Casimir bounds for spins 1 on a square trapezohedron

All 10 sites have spin s = 1. H = Σ J Sᵢ·Sⱼ over 16 bonds:
J = 3 on 1–9, 2–10, 3–9, 4–10, 5–9, 6–10, 7–9, 8–10
J = 1 on 1–2, 1–8, 2–3, 3–4, 4–5, 5–6, 6–7, 7–8
Bound E₀, the lowest of its 59,049 energies, by splitting H into solvable pieces.

Bounds are rounded outwards (lower ones down, upper ones up). Gaps, the slack and its shares come from the printed numbers.

If H is a sum of pieces, E₀ is at least the sum of their lowest eigenvalues. S(A) sums the spins on the sites A, so S(A)² = Σ s(s+1) + 2Σ Sᵢ·Sⱼ. Two such spins of sizes a and b, coupled to c (written a ⊗ b → c), have S(A)·S(B) = [c(c+1) − a(a+1) − b(b+1)]/2. Images are under the 16 symmetries generated by (2 8)(3 7)(4 6) and (1 2 3 4 5 6 7 8)(9 10).

Minimizing each bond, E₀ ≥ −8×1×(1 + 1) − 8×3×1×(1 + 1) = −64. That would need S₉·S(1,3,5,7) = −4×2 = −8, below its minimum −5.

A star is a site with some of its neighbours. A linear program shares the couplings among stars:
  2.5 S₉·S(1,3,5,7) ≥ −2.5×1×(4 + 1) = −12.5; likewise S₁₀·S(2,4,6,8)
  0.5 S₁·S(2,8,9) ≥ −0.5×1×(3 + 1) = −2 [8 images]
Pairs in several pieces get their full J: 2×0.5 = 1 on 1–2; 2.5 + 0.5 = 3 on 1–9 (and pairs equivalent by symmetry). So E₀ ≥ −2×12.5 − 8×2 = −41. Bicliques such as S(1,3)·S(2,9) gain nothing.

Any state's mean energy bounds E₀ from above. A collinear state with 2, 4, 6, 8, 9 down satisfies every bond and gives −8×3 − 8×1 = −32. In a coupled state Sᵢ acts as gᵢS(A) (projection theorem), with g = 1 at first. Joining A to B adds the energy K times the product S(A)·S(B), where K = Σ J gᵢgⱼ over the bonds between them:
  Align S(1,3,5,7) to 4: g = 1/4.
  Align S(2,4,6,8) to 4: g = 1/4.
  S(2,4,6,8) with S₁₀, 4 ⊗ 1 → 3: product (12 − 20 − 2)/2 = −5, K = 4×3×(1/4) = 3, energy −15; g scales by (20 − 5)/12 = 5/4 and −1/4.
  S(2,4,6,8,10) with S₉, 3 ⊗ 1 → 4: product (20 − 12 − 2)/2 = 3, K = 0, energy 0; g scales by (12 + 3)/20 = 3/4 and 1/4.
  S(1,3,5,7) with S(2,4,6,8,9,10), 4 ⊗ 4 → 0: product (0 − 20 − 20)/2 = −20, K = 8×1×(15/64)×(1/4) + 4×3×(1/4)×(1/4) = 39/32, energy −24.375.
So E₀ ≤ −15 − 24.375 = −39.375, with S = 0.

method | certified E₀ | relative gap to −39.861
16 bonds | ≥ −64.000 | 61%
+ 54 stars | ≥ −41.000 | 2.9%
+ 8 bicliques | ≥ −41.000 | 2.9%
+ mixtures of S(A)², S(B)², S(A)·S(B) (<0.1 s) | ≥ −41.000 | 2.9%
SDP, ⟨O†O⟩ ≥ 0 for O linear in the spins (7 moments, <0.1 s) | ≥ −64.001 | 61%
SDP, O quadratic (99 moments, <0.1 s) | ≥ −39.956 | 0.24%
collinear | ≤ −32.000 | 20%
coupled | ≤ −39.375 | 1.2%
matrix-product state (51 multiplets kept, S = 0, 0.5 s) | ≤ −39.861 | 0

Uncertified ⟨Sᵢ·Sⱼ⟩, averaged over images, in the matrix-product state (coupled state in brackets): −1.270 (−1.172) on 1–2, −1.238 (−1.250) on 1–9. The last split's slack, −39.861 + 41 = 1.139, divides among its pieces by how far their means in that state (from unrounded correlations) exceed their minima:
piece | mean | minimum | share with images
0.5 S₁·S(2,8,9) | −1.889 | −2 | 78%
2.5 S₉·S(1,3,5,7) | −12.375 | −12.5 | 22%